Two-electron density-matrix bounds for triplet LaN at 2.4 Å, (8e, 10o)

The bond is stretched from 1.98 to 2.4 Å. H is the Coulomb Hamiltonian of 8 electrons in the 10 natural orbitals of a ³A₁ CASSCF/def2-SVP (core potential on La) solution, with 5 inner orbitals (3 a₁, 1 b₁, 1 b₂) kept full. This finite model is defined by its integrals in double precision, and its lower bounds say nothing about the continuum.

Orbitals (C2v labels; main atomic weights; outer means beyond the valence shells):
1 (a₁): N 2sσ
2 (b₁), 3 (b₂): π; N 2p 68%, La 5d 30%
4 (a₁): La 6sσ
5 (a₁): σ; N 2p 79%, La 5d 13%
6 (b₁), 7 (b₂): π*; La 5d 61%, N 2p 31%
8 (a₁): σ*; La 5d 51%, N 2p 11%, non-valence 27%
9 (a₁): outer N sσ
10 (a₂): outer N dδ

The determinant Φ with occupations |2221100000⟩ and unpaired spins up lies at −85.3703 hartree. E is H's lowest triplet eigenvalue, in millihartree (mEh) from there, and −E will be called the correlation energy. How closely does each positivity condition bound E, and what does it forbid?

Energy bounds are rounded outwards (lower ones down, upper ones up). The gaps and percentages that follow come from the printed numbers, and are rounded down where marked ≥.

⟨H⟩ is linear in the one- and two-electron density matrices (the moments), so its minimum under conditions that every state obeys is a lower bound, here certified in interval arithmetic. The minimizing moments are called the optimum. With annihilators a, occupations n = a†a and their total N, ⟨B†B⟩ ≥ 0 for any linear combination B of monomials aa (D), a†a† (Q) or a†a (G). For aaa (T1) or a†aa (T2), the three-electron terms cancel in ⟨B†B + BB†⟩ ≥ 0. T2′ is ⟨B†B + CC†⟩ ≥ 0, where C is of type a†aa and B adds single annihilators to it. The moments are averaged over the triplet (Ψ's below, too), and obey the sum rules ⟨S²⟩ = 2 and ⟨X(N − 8)⟩ = 0 for X = 1 or a†a. So the 8 electrons form 9 singlet and 19 triplet pairs, and the 12 holes 20 and 46. The 755 distinct moments fill blocks of these sizes.
operators | A₁ | A₂ | B₁ | B₂
D, Q, spin 0 | 22 | 9 | 12 | 12
D, Q, spin 1 | 12 | 9 | 12 | 12
G, spin 0 | 34 | 18 | 24 | 24
G, spin 1 | 34 | 18 | 24 | 24
T1, spin 1/2 | 93 | 73 | 82 | 82
T1, spin 3/2 | 24 | 32 | 32 | 32
T2, spin 1/2 | 284 | 220 | 248 | 248
T2, spin 3/2 | 117 | 105 | 114 | 114

H couples Φ by V = 230 mEh to a function with occupations |2111111000⟩ that lies Δ = 806 above it, so those two alone reach about Δ/2 − √(V² + Δ²/4) = −61. Full CI (5,154 ³A₁ functions) gives a state Ψ with the leading weights |2221100000⟩ 0.858, |2111111000⟩ 0.028, |2021120000⟩ 0.023, |2201102000⟩ 0.023, |2121110000⟩ 0.0099, |2211101000⟩ 0.0099 and occupations 1.973, 1.884, 1.884, 1.001, 0.983, 0.116, 0.116, 0.027, 0.013, 0.003. Another triplet lies only about 6.7 mEh higher, so an optimum may resemble a mixture of states more than Ψ. Ψ proves E ≤ −163.99 and is numerically exact, so a lower bound's gap to that is its own slack. Among cheaper upper bounds, CISD (215 functions) gives −144.8, CISDT (1,123 functions) gives −149.1 and CISDTQ (2,906 functions) gives −162.65, with excitations counted by orbital occupations.

In the ladder, Pauli caps each spin orbital at one electron. An eigenvalue is the least value of a condition's mean square over B with coefficients of norm 1, and the last column has those below −10⁻⁵ of the next two conditions, at each optimum.
conditions | E ≥ | gap | gap over −E | seconds | eigenvalues
D | −3842 | 3678.01 | 2243% | 0.2 | Q −2.5, G −8.1
D+Pauli | −3034 | 2870.01 | 1750% | 0.2 | Q −1.0, G −4.4
DQ | −2242 | 2078.01 | 1267% | 0.4 | G −3.0, T1 −0.50
DG | −244.6 | 80.61 | 49% | 0.4 | Q −0.19, T1 −0.19
DQG | −211.6 | 47.61 | 29% | 0.4 | T1 −0.030, T2 −0.041
DQG+T1 | −199.4 | 35.41 | 22% | 0.9 | T2 −0.033, T2′ −0.038
DQG+T2 | −185.7 | 21.71 | 13% | 6.1 | T1 −0.016, T2′ −0.011
DQG+T1+T2 | −182.11 | 18.12 | 11% | 8.4 | T2′ −0.0090
DQG+T1+T2′ | −169.51 | 5.52 | 3.4% | 8.4 | –

D alone lets orbital 1 [N 2sσ] hold 4.16 electrons, and Pauli closes 22% of the D gap.

The D+Pauli optimum violates Q, for example on orbital 4 [La 6sσ]. For B = a†₄↑a†₄↓, B†B = (1−n₄↑)(1−n₄↓) = 1 − n₄↑ − n₄↓ + n₄↑n₄↓ has the mean 0.002 in Ψ, but −0.979 in that optimum. In all, Q closes 28% of the D+Pauli gap. Imposing this inequality alone gives E ≥ −2973, or 7.7% of the gain from Q.

The DQ optimum violates G, for example on orbitals 2 [π] and 6 [π*]. For B = a†₂↑a₆↑, B†B = (1−n₂↑)n₆↑ = n₆↑ − n₂↑n₆↑ has the mean 0.050 in Ψ, but −1.482 in that optimum. In all, G closes 98% of the DQ gap. Imposing this inequality alone gives E ≥ −2179, or 3.1% of the gain from G. All of G on these 2 orbitals gives E ≥ −2143, or 4.9% of that gain.

The DG optimum violates Q, for example on orbital 3 [π]. For B = a†₃↑a†₃↓, B†B = (1−n₃↑)(1−n₃↓) = 1 − n₃↑ − n₃↓ + n₃↑n₃↓ has the mean 0.030 in Ψ, but −0.066 in that optimum. In all, Q closes 41% of the DG gap. Imposing this inequality alone gives E ≥ −243.7, or 2.7% of the gain from Q.

The DQG optimum violates T1, for example on orbitals 2 [π] and 6 [π*]. For B = a₆↑a₂↓a₂↑ (braces are anticommutators), {B†, B} = n₂↑n₂↓n₆↑ + (1−n₂↑)(1−n₂↓)(1−n₆↑) = 1 − n₂↑ − n₂↓ − n₆↑ + n₂↑n₂↓ + n₂↑n₆↑ + n₂↓n₆↑ has the mean 0.002 in Ψ, but −0.022 in that optimum. In all, T1 closes 26% of the DQG gap. Imposing this inequality alone gives E ≥ −211.3, or 2.5% of the gain from T1. All of T1 on these 2 orbitals gives E ≥ −211.2, or 3.3% of that gain.

The DQG optimum violates T2, for example on orbitals 3 [π] and 6, 7 [π*]. Take B₁ = a†₆↓a₇↓a₃↑ and B₂ = a†₆↑a₇↑a₃↑.
rounded mean of | Ψ | DQG
{B₁†, B₁} = n₃↑(1−n₆↓)n₇↓ + (1−n₃↑)n₆↓(1−n₇↓) = n₆↓ − n₃↑n₆↓ + n₃↑n₇↓ − n₆↓n₇↓ | 0.030 | 0.018
{B₂†, B₂} = n₃↑(1−n₆↑)n₇↑ + (1−n₃↑)n₆↑(1−n₇↑) | 0.011 | 0.005
{B₁†, B₂} = −[n₃↑ + (1−n₃↑)]a†₆↑a†₇↓a₇↑a₆↓ = −a†₆↑a†₇↓a₇↑a₆↓ | 0.009 | 0.016
In the last column the cross term's size exceeds the Cauchy–Schwarz limit √(0.018×0.005) = 0.009. For B = B₁ − B₂, ⟨B†B + BB†⟩ = 0.018 + 0.005 − 2×0.016 = −0.009, against 0.023 in Ψ. In all, T2 closes 54% of the DQG gap. Imposing this 2×2 block alone gains next to nothing. All of T2 on these 3 orbitals gains next to nothing.

The DQG+T1 optimum violates T2, for example on orbitals 1 [N 2sσ] and 2 [π]. For B = a†₁↓a₂↑a₁↑, {B†, B} = n₁↑(1−n₁↓)n₂↑ + (1−n₁↑)n₁↓(1−n₂↑) = n₁↓ − n₁↑n₁↓ + n₁↑n₂↑ − n₁↓n₂↑ has the mean 0.0069 in Ψ, but −0.0014 in that optimum. In all, T2 closes 49% of the DQG+T1 gap. Imposing this inequality alone gains next to nothing. All of T2 on these 2 orbitals gains next to nothing.

T2′ closes 70% of the DQG+T1+T2 gap. Its eigenvalue −0.0090 at that optimum belongs to B = 0.82 a₈↑ + 0.29 a₉↑ + 0.14 a₅↑ − 0.14 a†₆↓a₆↑a₅↓ − 0.14 a†₇↓a₇↑a₅↓ + …

The optima's moments, here and above, are uncertified. In this selection, n with no arrow counts both spins, and S is an orbital's spin.
rounded mean of | Ψ | DQG+T1+T2′ | DQG+T1 | DQG | DQ
n₁ | 1.973 | 1.970 | 1.968 | 1.963 | 0.978
n₂, n₃ | 1.884 | 1.756 | 1.685 | 1.694 | 1.000
n₄ | 1.001 | 1.038 | 1.038 | 1.040 | 0.984
n₅ | 0.983 | 1.177 | 1.301 | 1.260 | 0.966
n₆, n₇ | 0.116 | 0.120 | 0.124 | 0.133 | 1.000
n₈ | 0.027 | 0.039 | 0.047 | 0.053 | 0.965
n₉ | 0.013 | 0.018 | 0.022 | 0.024 | 0.107
n₁₀ | 0.003 | 0.003 | 0.005 | 0.005 | 0.000
a†₆↑a†₆↓a₂↓a₂↑ | −0.157 | −0.143 | −0.155 | −0.163 | −0.475
a†₈↑a†₈↓a₁↓a₁↑ | −0.028 | −0.031 | −0.040 | −0.047 | 0.064
a†₆↑a†₆↓a₁↓a₁↑ | −0.023 | −0.026 | −0.032 | −0.035 | 0.382
S₄·S₅ | 0.230 | 0.065 | 0.149 | 0.133 | −0.759
S₂·S₆ | −0.021 | −0.012 | −0.013 | −0.010 | 1.473

So −169.51 ≤ E ≤ −163.99. CISD provably holds at least 144.8/211.6 ≥ 68.4% of the correlation energy by DQG, and 144.8/169.51 ≥ 85.4% by DQG+T1+T2′.